Order of two Bloch levels at R in a tetragonal lattice with space group P4₂/mnm

A particle in the infinite continuum has H = −∇² + V, with

V = 0.8 C₁ − 1.5 C₂
C₁ = cos x cos z + cos y cos z
C₂ = sin x sin y cos z

The coordinates are the phases bᵢ·r of the cell's reciprocal basis, so ∇² = ∂x² + ∂y² + 1.5∂z², with energies in units of ħ²b₁²/2m. Reciprocal vectors G = (h, j, l) have integer entries, and |G|² = h² + j² + 1.5l².

At Bloch vector k = (1/2, 0, 1/2), sector A is odd under (x, y, z) → (x + π, −y + π, z + π) and (−x + π, y + π, −z + π). Sector B is even under (−x + π, y + π, −z + π), and odd under (x + π, −y + π, z + π). Bound their lowest levels, E_A and E_B, and Δ = E_B − E_A.

Bounds are rounded outwards (lower ones down, upper ones up), and each term in a sum's upper bound is rounded up. Percentages, and bounds on Δ for this V, come from the printed numbers.

Term by term V ≥ −(0.8×2 + 1.5×1) = −3.1, and subdividing the cell proves V ≥ v = −1.93.

Sector A has symmetrized waves of kinetic energy 0.625, 1.625, 1.625, …, of which ten are needed.

function | kinetic energy t | mean square
f₁ = cos(x/2 + z/2) | 0.625 | 1/2
f₂ = sin(x/2 + z/2) sin y | 1.625 | 1/4
f₃ = cos(x/2 − z/2) cos y | 1.625 | 1/4
f₄ = cos(3x/2 − z/2) | 2.625 | 1/2
f₅ = sin(3x/2 − z/2) sin y | 3.625 | 1/4
f₆ = cos(x/2 − 3z/2) | 3.625 | 1/2
f₇ = cos(x/2 + 3z/2) cos y | 4.625 | 1/4
f₈ = sin(x/2 − 3z/2) sin y | 4.625 | 1/4
f₉ = cos(3x/2 + 3z/2) | 5.625 | 1/2
f₁₀ = sin(3x/2 + 3z/2) sin y | 6.625 | 1/4

C₁f₁ = (1/4) f₁ + (1/2) f₃ + (1/4) f₄ + (1/4) f₆ + (1/2) f₇ + (1/4) f₉
C₂f₁ = (1/4) f₂ + (1/4) f₅ + (1/4) f₈ + (1/4) f₁₀
Vf₁ = 0.2 f₁ − 0.375 f₂ + 0.4 f₃ + 0.2 f₄ − 0.375 f₅ + 0.2 f₆ + 0.4 f₇ − 0.375 f₈ + 0.2 f₉ − 0.375 f₁₀

So f₁ has energy θ = 0.625 + 0.2 = 0.825, and squared couplings (after normalization) w₂ = 0.375²/2 = 0.0703125, w₃ = 0.4²/2 = 0.08, w₄ = 0.2² = 0.04, w₅ = 0.375²/2 = 0.0703125, w₆ = 0.2² = 0.04, w₇ = 0.4²/2 = 0.08, w₈ = 0.375²/2 = 0.0703125, w₉ = 0.2² = 0.04 and w₁₀ = 0.375²/2 = 0.0703125. Orthogonal to f₁, H ≥ t + v ≥ 1.625 − 1.93 = −0.305. By the Schur complement, any E below −0.305 with Σ w/(t + v − E) ≤ θ − E is a lower bound. At E = −0.45 the sum is 0.1503125/0.145 + 0.04/1.145 + 0.1103125/2.145 + 0.1503125/3.145 + 0.04/4.145 + 0.0703125/5.145 ≤ 1.037 + 0.035 + 0.052 + 0.048 + 0.010 + 0.014 = 1.196, and θ − E = 1.275, so E_A ≥ −0.45. Temple's inequality gives nothing from f₁, since −0.305, the bound on the sector's second level, doesn't exceed θ. V averages 0.2 in f₃, so f₁ + u f₃ has energy (0.825 + 0.4 u + 0.9125 u²)/(1 + 0.5 u²), and u = −0.37 gives E_A ≤ 0.76.

Sector B starts at t = 0.625, 1.625, 1.625, …, of which ten are needed.

function | t | mean square
g₁ = sin(x/2 + z/2) | 0.625 | 1/2
g₂ = cos(x/2 + z/2) sin y | 1.625 | 1/4
g₃ = sin(x/2 − z/2) cos y | 1.625 | 1/4
g₄ = sin(3x/2 − z/2) | 2.625 | 1/2
g₅ = cos(3x/2 − z/2) sin y | 3.625 | 1/4
g₆ = sin(x/2 − 3z/2) | 3.625 | 1/2
g₇ = sin(x/2 + 3z/2) cos y | 4.625 | 1/4
g₈ = cos(x/2 − 3z/2) sin y | 4.625 | 1/4
g₉ = sin(3x/2 + 3z/2) | 5.625 | 1/2
g₁₀ = cos(3x/2 + 3z/2) sin y | 6.625 | 1/4

C₁g₁ = −(1/4) g₁ + (1/2) g₃ + (1/4) g₄ − (1/4) g₆ + (1/2) g₇ + (1/4) g₉
C₂g₁ = (1/4) g₂ − (1/4) g₅ + (1/4) g₈ − (1/4) g₁₀
Vg₁ = −0.2 g₁ − 0.375 g₂ + 0.4 g₃ + 0.2 g₄ + 0.375 g₅ − 0.2 g₆ + 0.4 g₇ − 0.375 g₈ + 0.2 g₉ + 0.375 g₁₀

Here θ = 0.625 − 0.2 = 0.425, and w₂ = 0.375²/2 = 0.0703125, w₃ = 0.4²/2 = 0.08, w₄ = 0.2² = 0.04, w₅ = 0.375²/2 = 0.0703125, w₆ = 0.2² = 0.04, w₇ = 0.4²/2 = 0.08, w₈ = 0.375²/2 = 0.0703125, w₉ = 0.2² = 0.04 and w₁₀ = 0.375²/2 = 0.0703125. E must stay below 1.625 − 1.93 = −0.305. At E = −0.51 the sum is 0.1503125/0.205 + 0.04/1.205 + 0.1103125/2.205 + 0.1503125/3.205 + 0.04/4.205 + 0.0703125/5.205 ≤ 0.734 + 0.034 + 0.051 + 0.047 + 0.010 + 0.014 = 0.890, and θ − E = 0.935, so E_B ≥ −0.51. Temple fails, as −0.305 ≤ θ. V averages −0.2 in g₃, so g₁ + u g₃ has energy (0.425 + 0.4 u + 0.7125 u²)/(1 + 0.5 u²), and u = −0.37 gives E_B ≤ 0.36.

So far −1.27 ≤ Δ ≤ 0.81, which leaves the order open. Now let P project on a sector's n functions of least kinetic energy, listed above or not. Ritz's upper bound ignores the rest. Schur's lower bound keeps the couplings to them, but lowers V to −1.93 among them. Aronszajn's lowers W = V + 1.93 ≥ 0 to WP(PWP)⁻¹PW, and also bounds the second level, which Temple's inequality needs.

sector | n | Ritz (upper) | Schur | Aronszajn | Temple | (upper − best lower)/splitting | time
A | 1 | 0.83 | −0.45 | −0.37 | no bound | 331% | 4 ms
A | 3 | 0.67 | 0.32 | 0.37 | −1.41 | 83% | 4 ms
A | 7 | 0.62 | 0.49 | 0.50 | 0.15 | 33% | 5 ms
A | 17 | 0.5467 | 0.5404 | 0.5407 | 0.4989 | 1.7% | 6 ms
A | 41 | 0.54206 | 0.54183 | 0.54184 | 0.53876 | 0.061% | 9 ms
A | 91 | 0.54186383 | 0.54186317 | 0.54186318 | 0.54184565 | 0.00018% | 20 ms
B | 1 | 0.43 | −0.50 | −0.41 | no bound | 232% | 4 ms
B | 3 | 0.31 | 0.07 | 0.10 | −0.95 | 58% | 5 ms
B | 7 | 0.238 | 0.147 | 0.154 | −0.020 | 23% | 5 ms
B | 17 | 0.1830 | 0.1789 | 0.1791 | 0.1593 | 1.1% | 6 ms
B | 41 | 0.17989 | 0.17971 | 0.17971 | 0.17801 | 0.050% | 10 ms
B | 91 | 0.17973225 | 0.17973159 | 0.17973160 | 0.17971994 | 0.00018% | 21 ms

Hence −0.36213223 ≤ Δ ≤ −0.36213093, and B is lower. Among all the levels at this k (uncertified), E_A is shared by bands 3 and 4 and E_B is shared by bands 1 and 2.

First-order perturbation theory gives Δ = −0.4. Second order gives 0.825 − 0.1503125/1 − 0.04/2 − 0.1103125/3 − 0.1503125/4 − 0.04/5 − 0.0703125/6 ≈ 0.5606 for A, which is provably too high, by about 5.2% of |Δ|. For B it gives 0.425 − 0.1503125/1 − 0.04/2 − 0.1103125/3 − 0.1503125/4 − 0.04/5 − 0.0703125/6 ≈ 0.1606, which is provably too low, by about 5.3% of |Δ|.

With λV in place of V, second order predicts Δ ≈ −0.4 λ.

λ | predicted | certified Δ
−1 | 0.400 | [0.362, 0.363]
0.25 | −0.100 | [−0.0996, −0.0995]
0.5 | −0.200 | [−0.196, −0.195]
1 | −0.400 | [−0.363, −0.362]
2 | −0.800 | [−0.531, −0.530]
4 | −1.60 | [−0.569, −0.568]